Building a superpotential for a hybrid string potential for charmonium, one function at a time

In the continuum in three dimensions, H = −0.625∇² + V(r), in GeV and GeV⁻¹, for two quarks of mass 1.6, with V(r) = √(1.25 + 0.04r²) + 0.05/r. Bound the lowest level E with ℓ = 0 and with ℓ = 1 by factorizing H. Errors are relative to the kinetic energy.

Bounds are rounded outwards (lower ones down, upper ones up). Errors come from the printed numbers, unless stated otherwise.

For ℓ = 0 and any φ(r), let A = d/dr − 1/r + φ. On reduced radial functions H = 0.625A†A + L, where L = V + 0.625(φ′ + 2φ/r − φ²), so E ≥ inf L (Barta), as A†A ≥ 0. If the solution of Au = 0 has a finite norm and energy, it gives the upper bound ⟨L⟩. Maximizing inf L is a convex problem. Of 32 candidate terms, each step adds the one that does best and can be rounded and proved in interval arithmetic, with near ties going to the shorter formula. A few of the others, picked by rank, are compared with it, using unrounded and uncertified optima. The tables give each step's bounds, L at a few radii, and the time to round and prove the lower bound. Errors are measured from the middle of the node count's interval.

1. Alone, r/√(100 + r²) leaves an error of 6.4%. Using r/(100 + r²) instead would make it 1.9 times as large, and using r e^(−0.01r²) instead would make it 2.1 times as large. With φ = 1.57r/√(100 + r²), L = 0.05/r + √(1.25 + 0.04r²) + 2.94375/√(100 + r²) − 1.5405625r²/(100 + r²) − 0.98125r²/(100 + r²)^(3/2) ≥ 1.4324, tightest at r ≈ 3.1. Here u = r exp(−1.57√(100 + r²)).
2. Adding √r removes 80% of the error. That gain would be 99.9% as large with √(1 + r), 95% with 1/(10 + r) and under 1% with 1/r. With φ = 1.87r/√(100 + r²) − 0.0525√r, L = 0.05/r − 0.08203125/√r − 0.00172265625r + √(1.25 + 0.04r²) + 3.50625/√(100 + r²) + 0.12271875r^(3/2)/√(100 + r²) − 2.1855625r²/(100 + r²) − 1.16875r²/(100 + r²)^(3/2) ≥ 1.4395, tightest at r ≈ 1.3 and 3.8.
3. Adding r e^(−0.25r²) removes 57% of the error. That gain would be 56% as large with r/(100 + r²), 4.2% with a constant and under 1% with 1/r. With φ = 2r/√(100 + r²) − 0.0758√r + 0.01r e^(−0.25r²), φ′ = 200/(100 + r²)^(3/2) − 0.0379/√r + 0.005(2 − r²)e^(−0.25r²) and L ≥ 1.44051, tightest at r ≈ 2.2 and 4.3.

A validated node count gives 1.441277 < E < 1.441278, with a kinetic energy near 0.138.
step | lower | error | upper | error | L(0.5) | L(1.6) | L(2.8) | L(4.2) | L(7) | time
1 | 1.4324 | 6.4% | 1.44154 | 0.19% | 1.5124 | 1.4440 | 1.4329 | 1.4372 | 1.5069 | 20 ms
2 | 1.4395 | 1.3% | u ∉ L² | – | 1.4544 | 1.4399 | 1.4404 | 1.4398 | 1.4789 | 30 ms
3 | 1.44051 | 0.56% | u ∉ L² | – | 1.44448 | 1.44078 | 1.44072 | 1.44060 | 1.4678 | 60 ms

Refitting without one term multiplies the final unrounded error by 26 (r/√(100 + r²)), 5.9 (√r) and 2.3 (r e^(−0.25r²)). At step 3 the dual optimum (uncertified), the lowest-energy distribution that these terms can't rule out, puts probabilities 0.092, 0.524 and 0.384 at r ≈ 0.832, 2.25 and 4.40. Its ⟨r⟩ ≈ 2.95 and ⟨V⟩ ≈ 1.30 compare with the true 2.94 and 1.30.

For ℓ = 1, L = V + 0.625(φ′ + 4φ/r − φ²).

1. Alone, r/√(100 + r²) leaves an error of 3.5%. Using r/(100 + r²) instead would make it 2.7 times as large, and using r e^(−0.01r²) instead would make it 3.2 times as large. With φ = 1.6r/√(100 + r²), L = 0.05/r + √(1.25 + 0.04r²) + 5/√(100 + r²) − 1.6r²/(100 + r²) − r²/(100 + r²)^(3/2) ≥ 1.6174, tightest at r ≈ 4.4. Here u = r² exp(−1.6√(100 + r²)).
2. Adding r/(100 + r²) removes 90% of the error. That gain would be 94% as large with r e^(−0.04r²). With φ = 2.45r/√(100 + r²) − 9.2r/(100 + r²), L = 0.05/r + √(1.25 + 0.04r²) + 7.65625/√(100 + r²) − 28.75/(100 + r²) − 3.7515625r²/(100 + r²) + 26.64375r²/(100 + r²)^(3/2) − 41.4r²/(100 + r²)² ≥ 1.62463, tightest at r ≈ 3.3 and 5.9. Here u = r² (100 + r²)^(4.6) exp(−2.45√(100 + r²)).
3. Adding r e^(−0.25r²) removes 58% of the error. That gain would be 98% as large with e^(−0.5r). With φ = 2.44r/√(100 + r²) − 9.11r/(100 + r²) − 0.005r e^(−0.25r²), φ′ = 244/(100 + r²)^(3/2) + 9.11(10 + r)(r − 10)/(100 + r²)² + 0.0025(r² − 2)e^(−0.25r²) and L ≥ 1.62509, tightest at r ≈ 2.4 and 5.3.

A validated node count gives 1.62541989 < E < 1.62541990, with a kinetic energy near 0.228.
step | lower | error | upper | error | L(1) | L(2.6) | L(3.8) | L(5.3) | L(8) | time
1 | 1.6174 | 3.5% | 1.62565 | 0.10% | 1.6665 | 1.6287 | 1.6188 | 1.6216 | 1.6937 | 20 ms
2 | 1.62463 | 0.35% | 1.6254252 | 0.0023% | 1.6480 | 1.62515 | 1.62476 | 1.62479 | 1.63010 | 40 ms
3 | 1.62509 | 0.14% | 1.6254218 | 0.00084% | 1.6375 | 1.62512 | 1.62520 | 1.62512 | 1.63180 | 70 ms

At step 3 the dual optimum (uncertified), the lowest-energy distribution that these terms can't rule out, puts probabilities 0.46 and 0.54 at r ≈ 2.47 and 5.16. Its ⟨r⟩ ≈ 3.92 and ⟨V⟩ ≈ 1.40 compare with the true 3.94 and 1.40.

These factorizations alone put the excitation energy between 0.1835 and 0.1850.